Exactly solvable pieces for the spin-1/2 Heisenberg model on the square-octagon lattice with centred octagons, J = (1, 3/4, 1)

Spins 1/2 sit on the infinite square-octagon lattice with centred octagons. Its 2D cell has five sites (A, B1 to B4), and B4(1,0) is B4 shifted by (1,0) cells. Each cell's 14 bonds form three symmetry classes:
class 1, J₁ = 1: B1–B2, B1–B4(1,0), B2–B3(0,1), B3–B4(1,−1) (making squares)
class 2, J₂ = 3/4: B1–B3, B2–B4 (making dimers)
class 3, J₃ = 1: A–B1, A–B1(−1,0), A–B2, A–B2(0,−1), A–B3, A–B3(−1,0), A–B4, A–B4(0,−1) (spokes, making a connected net)
H = Σ J Sᵢ·Sⱼ counts each bond once, with ħ = 1. Bound the ground-state energy per site, e.

Decimal bounds are rounded outwards (lower ones down, upper ones up). Gaps and percentages come from the printed numbers.

Let cₖ be the mean of ⟨S·S⟩ over class k. The classes have 4/5, 2/5 and 8/5 bonds per site, so e = (4/5)c₁ + (3/10)c₂ + (8/5)c₃. An operator inequality on a small piece, averaged over its symmetry copies, constrains c₁, c₂ and c₃ in any state. Minimizing e under such constraints gives a lower bound. A piece's sites are numbered as listed, and a sum of spins shares its letter with its quantum number.

Single bonds allow −3/4 ≤ c₁, c₂, c₃ ≤ 1/4, so e ≥ −81/40, with the optimum c = (−3/4, −3/4, −3/4).

Stars.
(a) On the four-arm star {B1, A, B2, A(1,0), B4(1,0)}, K = S₂+S₃+S₄+S₅ and T = S₁+K give S₁·K = (1/2)T(T+1) − (1/2)K(K+1) − 3/8, with minimum −3/2 at (K, T) = (2, 3/2) (next −1 at (1, 1/2), then 0 at (0, 1/2)). Its bonds 1–3, 1–5 (class 1) and 1–2, 1–4 (class 3) give 2c₁ + 2c₃ ≥ −3/2, which the last optimum's −3 violates.
(b) On the five-arm star {B1, A, B2, B3, A(1,0), B4(1,0)}, K = S₂+…+S₆ and T = S₁+K give S₁·K = (1/2)T(T+1) − (1/2)K(K+1) − 3/8, with minimum −7/4 at (K, T) = (5/2, 2) (next −5/4 at (3/2, 1), then −3/4 at (1/2, 0)). Its bonds 1–3, 1–6 (class 1), 1–4 (class 2) and 1–2, 1–5 (class 3) give 2c₁ + c₂ + 2c₃ ≥ −7/4, which the last optimum's −15/4 violates.
(c) On the eight-arm star {A, B1, B2, B3, B4, B1(−1,0), B2(0,−1), B3(−1,0), B4(0,−1)}, K = S₂+…+S₉ and T = S₁+K give S₁·K = (1/2)T(T+1) − (1/2)K(K+1) − 3/8, with minimum −5/2 at (K, T) = (4, 7/2) (next −2 at (3, 5/2), then −3/2 at (2, 3/2)). Its eight bonds of class 3 give 8c₃ ≥ −5/2, which the last optimum's −6 violates.
By (a), (b) and (c), e = (1/10)(2c₁ + 2c₃) + (3/10)(2c₁ + c₂ + 2c₃) + (1/10)(8c₃) ≥ −3/20 − 21/40 − 1/4 = −37/40, now at c = (−7/16, −1/4, −5/16).

Simplices.
(d) On the triangle {A, B1, B3}, T = S₁+S₂+S₃ gives S₁·S₂ + S₁·S₃ + S₂·S₃ = (1/2)T(T+1) − 9/8, with minimum −3/4 at T = 1/2 (next 3/4 at 3/2). Its bonds 2–3 (class 2) and 1–2, 1–3 (class 3) give c₂ + 2c₃ ≥ −3/4, which the last optimum's −7/8 violates.
(e) The triangle {A, B1, B2} has the levels of (d). Its bonds 2–3 (class 1) and 1–2, 1–3 (class 3) give c₁ + 2c₃ ≥ −3/4, which the last optimum's −17/16 violates.
The new optimum also rests on a piece of an earlier kind.
(f) On the three-arm star {B1, B2, B3, B4(1,0)}, K = S₂+S₃+S₄ and T = S₁+K give S₁·K = (1/2)T(T+1) − (1/2)K(K+1) − 3/8, with minimum −5/4 at (K, T) = (3/2, 1) (next −3/4 at (1/2, 0), then 1/4 at (1/2, 1)). Its bonds 1–2, 1–4 (class 1) and 1–3 (class 2) give 2c₁ + c₂ ≥ −5/4, which the last optimum's −9/8 satisfies.
By (f), (d) and (e), e = (1/10)(2c₁ + c₂) + (1/5)(c₂ + 2c₃) + (3/5)(c₁ + 2c₃) ≥ −1/8 − 3/20 − 9/20 = −29/40, now at c = (−5/12, −5/12, −1/6).

Complete multipartite pieces gain nothing, as c = (−5/12, −5/12, −1/6) still satisfies all 3 inequalities kept for these pieces, which aren't listed here.

Pieces with weighted inner bonds.
(g) On the bow tie {B1, A, B2, A(1,0), B4(1,0)}, K = S₂+S₃, L = S₄+S₅, M = K+L and T = S₁+M give 2S₁·M + S₄·S₅ + S₂·S₃ = T(T+1) − M(M+1) + (1/2)L(L+1) + (1/2)K(K+1) − 9/4, with minimum −5/2 at (K, L, M, T) = (0, 1, 1, 1/2) and (1, 1, 2, 3/2) (next −3/2 at (0, 0, 0, 1/2) and (1, 1, 1, 1/2)), up to swapping like groups of sites. Its bonds 1–3, 1–5 (class 1) and 1–2, 1–4, 2–3, 4–5 (class 3), counted with their weights, give 4c₁ + 6c₃ ≥ −5/2, which the last optimum's −8/3 violates.
(h) On the 6-site piece {B1, B2, A, B3, A(1,0), B4(1,0)}, K = S₃+S₄, L = S₅+S₆, M = S₂+K+L and T = S₁+M give 2S₁·M + S₅·S₆ + S₃·S₄ = T(T+1) − M(M+1) + (1/2)L(L+1) + (1/2)K(K+1) − 9/4, with minimum −3 at (K, L, M, T) = (0, 0, 1/2, 0), (0, 1, 3/2, 1) and (1, 1, 5/2, 2) (next −2 at (0, 1, 1/2, 0) and (1, 1, 3/2, 1)), up to swapping like groups of sites. Its bonds 1–2, 1–6 (class 1), 1–4 (class 2) and 1–3, 1–5, 3–4, 5–6 (class 3), counted with their weights, give 4c₁ + 2c₂ + 6c₃ ≥ −3, which the last optimum's −7/2 violates.
(i) On the four-triangle windmill {A, B1, B2, B3, B2(0,−1), B4, B1(−1,0), B3(−1,0), B4(0,−1)}, K = S₂+S₃, L = S₄+S₅, M = S₆+S₇, N = S₈+S₉, P = K+L+M+N and T = S₁+P give 2S₁·P + S₈·S₉ + S₆·S₇ + S₄·S₅ + S₂·S₃ = T(T+1) − P(P+1) + (1/2)N(N+1) + (1/2)M(M+1) + (1/2)L(L+1) + (1/2)K(K+1) − 15/4, with minimum −4 at (K, L, M, N, P, T) = (0, 0, 0, 1, 1, 1/2), (0, 0, 1, 1, 2, 3/2), (0, 1, 1, 1, 3, 5/2) and (1, 1, 1, 1, 4, 7/2) (next −3), up to swapping like groups of sites. Its four class-1 and eight class-3 bonds, counted with their weights, give 4c₁ + 16c₃ ≥ −4, which the last optimum's −13/3 violates.
By (g), (h) and (i), e = (1/100)(4c₁ + 6c₃) + (3/20)(4c₁ + 2c₂ + 6c₃) + (1/25)(4c₁ + 16c₃) ≥ −1/40 − 9/20 − 4/25 = −127/200, now at c = (−2/5, −1/4, −3/20).

Trial states give upper bounds.
Point the spins in a plane, with A at 0°, B1 at 105°, B2 at 225°, B3 at 255°, B4 at 240°, and turn them by 0° and 105° per cell along the two axes. Then c₁ = (1/8)cos 120° + (1/8)cos 135°, c₂ = (1/8)cos 15° + (1/8)cos 150° and c₃ = (1/8)cos 105° + (1/16)cos 120° + (1/16)cos 135°, so e ≤ −0.2894.
Put B2 and B3 down and A, B1 and B4 up, reversing with each step along the first or second axis. Then 4 of 4, 2 of 2 and 4 of 8 bonds are antiparallel, so c = (−1/4, −1/4, 0) and e ≤ −11/40 = −0.275.
On each antiparallel bond of class 1 or 3, with i up and j down, now apply exp(−2iθ SˣᵢSʸⱼ), and write s = sin θ, u = cos θ. These gates commute, and a partner of spin S shortens a site's mean spin by u^(2S). Summing 2S over a site's partners gives m = 4 (A) and 3 (B1, B2, B3, B4). With g = uᵐ⁻¹, a gated bond's ⟨S·S⟩ is multiplied by gᵢgⱼ + s(gᵢ + gⱼ), and any other's by u^(2S) for each partner that its ends don't share:
  c₁ = −(1/4)u⁴ − (1/2)su²
  c₂ = −(1/4)u⁶
  c₃ = −(1/8)su² − (1/8)su³
At s = 0.39, c ≈ (−0.3451, −0.1524, −0.0794) and e ≤ −0.4488.
Or isolate the bonds {A, B3}, {B4, A(0,1)} and {B1(0,1), B2(0,1)} and the square {B1, B3(0,1), B2, B4(1,0)}, repeated by (1,1) and (1,−1). Rotation-averaged ground states make all other bonds vanish. On {B1, B3(0,1), B2, B4(1,0)}, K = S₁+S₂, L = S₃+S₄ and T = K+L give K·L = (1/2)T(T+1) − (1/2)L(L+1) − (1/2)K(K+1), with minimum −2 at (K, L, T) = (1, 1, 0). So e ≤ (−3 × 3/4 − 2)/10 = −17/40 = −0.425.

Each row keeps the pieces above it, except in the last column. Gaps run from the exact fractions above to the −0.4488 of the gated state, relative to its magnitude.
pieces added | inequalities kept for these pieces (the strongest for each left side) | e ≥ | gap | e ≥ from these and single bonds
single bonds | 6 | −2.0250 | 351% | −2.0250
stars | 13 | −0.9250 | 106% | −0.9250
simplices | 2 | −0.7250 | 62% | −0.8250
complete multipartite pieces | 3 | −0.7250 | 62% | −1.3500
pieces with weighted inner bonds | 42 | −0.6350 | 41% | −0.6350
The last column also rests on:
  c₁ + c₂ + 2c₃ ≥ −2, from equal weights on the square {A, B1, B2, B3} (opposite corners first)
  4c₃ ≥ −2, from equal weights on the square {A, A(1,0), B1, B3} (opposite corners first)
  4c₁ ≥ −2, from equal weights on the square {B1, B3(0,1), B2, B4(1,0)} (opposite corners first)
  for simplices, e = (3/10)c₁ + (3/10)(c₂ + 2c₃) + (1/2)(c₁ + 2c₃) ≥ −9/40 − 9/40 − 3/8 = −33/40
  for complete multipartite pieces, e = (3/10)(c₁ + c₂ + 2c₃) + (1/4)(4c₃) + (1/8)(4c₁) ≥ −3/5 − 1/2 − 1/4 = −27/20
Of the inequalities kept in all rows together, 48 aren't printed above, as no bound in the table needs them.

So −0.6350 ≤ e ≤ −0.4488. The gated state leaves slack 0.6432 in (g), 0.8384 in (h) and 1.3492 in (i). Multiplied by 1/100, 3/20 and 1/25, that is 3%, 68% and 29% of the gap of 0.1862. With e ≤ −0.4488, single bonds and the lettered inequalities force −0.685 ≤ c₁ ≤ 0.048; c₂ ≥ −0.724; −0.262 ≤ c₃ ≤ 0.040.

Varying J₃ alone also uses:
  2c₁ ≥ −1, from equal weights on the two-arm star {B1, B2, B4(1,0)}
  6c₁ + 3c₂ + 5c₃ ≥ −4, from weights 3 (1–2, 1–3, 1–4, 1–5) and 1 (3–4, 3–5) on the 5-site piece {B1, B4(1,0), A, B2, B3}
  4c₂ + 16c₃ ≥ −4, from weights 2 (1–2, 1–3, 1–4, 1–5, 1–6, 1–7, 1–8, 1–9) and 1 (2–3, 4–5, 6–7, 8–9) on the four-triangle windmill {A, B1, B3, B2, B4, B1(−1,0), B3(−1,0), B2(0,−1), B4(0,−1)}
The bound is then a broken line:
J₃ | optimal c | e ≥
0 to 5/16 | (−1/2, −1/4, −1/20) | −19/40 − (2/25)J₃
5/16 to 1/2 | (−1/2, −7/36, −1/12) | −11/24 − (2/15)J₃
1/2 to 3/4 | (−7/16, −1/4, −1/8) | −17/40 − (1/5)J₃
3/4 to 17/16 | (−2/5, −1/4, −3/20) | −79/200 − (6/25)J₃
17/16 to 2 | (−1/3, −1/3, −1/6) | −11/30 − (4/15)J₃